Building a superpotential for a sum of two powers, one function at a time

In the continuum in three dimensions, H = −∇² + V(r) (ħ = 1, mass ½), with V(r) = r² − 1/√r. Bound the lowest level E with ℓ = 0 and with ℓ = 1 by factorizing H. Errors are relative to the kinetic energy.

Bounds are rounded outwards (lower ones down, upper ones up). Errors come from the printed numbers, unless stated otherwise.

For ℓ = 0 and any φ(r), let A = d/dr − 1/r + φ. On reduced radial functions H = A†A + L, where L = V + φ′ + 2φ/r − φ², so E ≥ inf L (Barta), as A†A ≥ 0. If the solution of Au = 0 has a finite norm and energy, it gives the upper bound ⟨L⟩. Maximizing inf L is a convex problem. Of 34 candidate terms, each step adds the one that does best and can be rounded and proved in interval arithmetic, with near ties going to the shorter formula. A few of the others, picked by rank, are compared with it, using unrounded and uncertified optima. The tables give each step's bounds, L at a few radii, and the time to round and prove the lower bound. Errors are measured from the middle of the node count's interval.

1. Alone, √r leaves an error of 26%. Using √(0.2 + r) instead would make it 1.2 times as large, and using a constant instead would make it 2.3 times as large. With φ = 1.1√r, L = 1.75/√r − 1.21r + r² ≥ 1.53, tightest at r ≈ 1.0. Here u = r exp(−11r^(3/2)/15).
2. Adding r removes 86% of the error. That gain would be 93% as large with r/√(0.25 + r²), under 1% with √(5 + r) and under 1% with 1/r. With φ = 0.4√r + 0.73r, L = 2.19 − 0.16r − 0.584r^(3/2) + 0.4671r² ≥ 1.902, tightest at r ≈ 1.2. Here u = r exp(−4r^(3/2)/15 − 0.365r²).
3. Adding r e^(−0.5r) removes 99% of the error. That gain would be 93% as large with e^(−0.5r), 86% with r/(4 + r²) and 73% with r/√(4 + r²). With φ = 0.4014√r + 0.8338r − 0.18614r e^(−0.5r), L = 0.0035/√r + 2.5014 − 0.16112196r − 0.66937464r^(3/2) + 0.30477756r² − 0.55842e^(−0.5r) + 0.09307r e^(−0.5r) + 0.149433192r^(3/2) e^(−0.5r) + 0.310407064r²e^(−0.5r) − 0.0346480996r²e^(−r) ≥ 1.96291, tightest at r ≈ 0.66 and 1.6.

A validated node count gives 1.96324024 < E < 1.96324025, with a kinetic energy near 1.64.
step | lower | error | upper | error | L(0.2) | L(0.59) | L(1) | L(1.6) | L(2) | time
1 | 1.53 | 26% | 2.052 | 5.4% | 3.71 | 1.91 | 1.54 | 2.01 | 2.82 | 5 ms
2 | 1.902 | 3.7% | 1.96417 | 0.057% | 2.124 | 1.994 | 1.913 | 1.948 | 2.087 | 10 ms
3 | 1.96291 | 0.020% | 1.96324071 | 0.000028% | 1.96308 | 1.96294 | 1.96309 | 1.96292 | 1.96401 | 50 ms

Refitting without one term multiplies the final unrounded error by ∞ (√r), 1300 (r) and 190 (r e^(−0.5r)). At step 3 the dual optimum (uncertified), the lowest-energy distribution that these terms can't rule out, puts probabilities 0.014, 0.539 and 0.447 at r ≈ 0.122, 0.676 and 1.59. Its ⟨r⟩ ≈ 1.08 and ⟨V⟩ ≈ 0.326 compare with the true 1.08 and 0.325.

For ℓ = 1, L = V + φ′ + 4φ/r − φ².

1. Alone, √r leaves an error of 18%. Using √(0.5 + r) instead would make it 1.3 times as large, and using a constant instead would make it 2.1 times as large. With φ = 1.3√r, L = 4.85/√r − 1.69r + r² ≥ 3.67, tightest at r ≈ 1.5. Here u = r² exp(−13r^(3/2)/15).
2. Adding r removes 93% of the error. That gain would be 98% as large with r e^(−r). With φ = 0.223√r + 0.87r, L = 0.0035/√r + 4.35 − 0.049729r − 0.38802r^(3/2) + 0.2431r² ≥ 4.11, tightest at r ≈ 1.6. Here u = r² exp(−223r^(3/2)/1500 − 0.435r²).
3. Adding r e^(−0.5r) removes 98% of the error. That gain would be 99% as large with e^(−0.5r). With φ = 0.234√r + 0.9044r − 0.09906r e^(−0.5r), L = 0.053/√r + 4.522 − 0.054756r − 0.4232592r^(3/2) + 0.18206064r² − 0.4953e^(−0.5r) + 0.04953r e^(−0.5r) + 0.04636008r^(3/2) e^(−0.5r) + 0.179179728r²e^(−0.5r) − 0.0098128836r²e^(−r) ≥ 4.1418, tightest at r ≈ 0.92 and 1.9.

A validated node count gives 4.14237969 < E < 4.14237970, with a kinetic energy near 2.61.
step | lower | error | upper | error | L(0.4) | L(0.97) | L(1.4) | L(2) | L(3) | time
1 | 3.67 | 18% | 4.208 | 2.5% | 7.15 | 4.23 | 3.69 | 4.05 | 6.73 | 5 ms
2 | 4.11 | 1.2% | 4.14259 | 0.0081% | 4.276 | 4.163 | 4.117 | 4.128 | 4.375 | 20 ms
3 | 4.1418 | 0.022% | 4.14238025 | 0.000021% | 4.14868 | 4.14184 | 4.14211 | 4.14187 | 4.1594 | 40 ms

At step 3 the dual optimum (uncertified), the lowest-energy distribution that these terms can't rule out, puts probabilities 0.4404 and 0.5596 at r ≈ 0.927 and 1.90. Its ⟨r⟩ ≈ 1.47 and ⟨V⟩ ≈ 1.54 compare with the true 1.47 and 1.53.

These factorizations alone put the excitation energy between 2.17855 and 2.17948.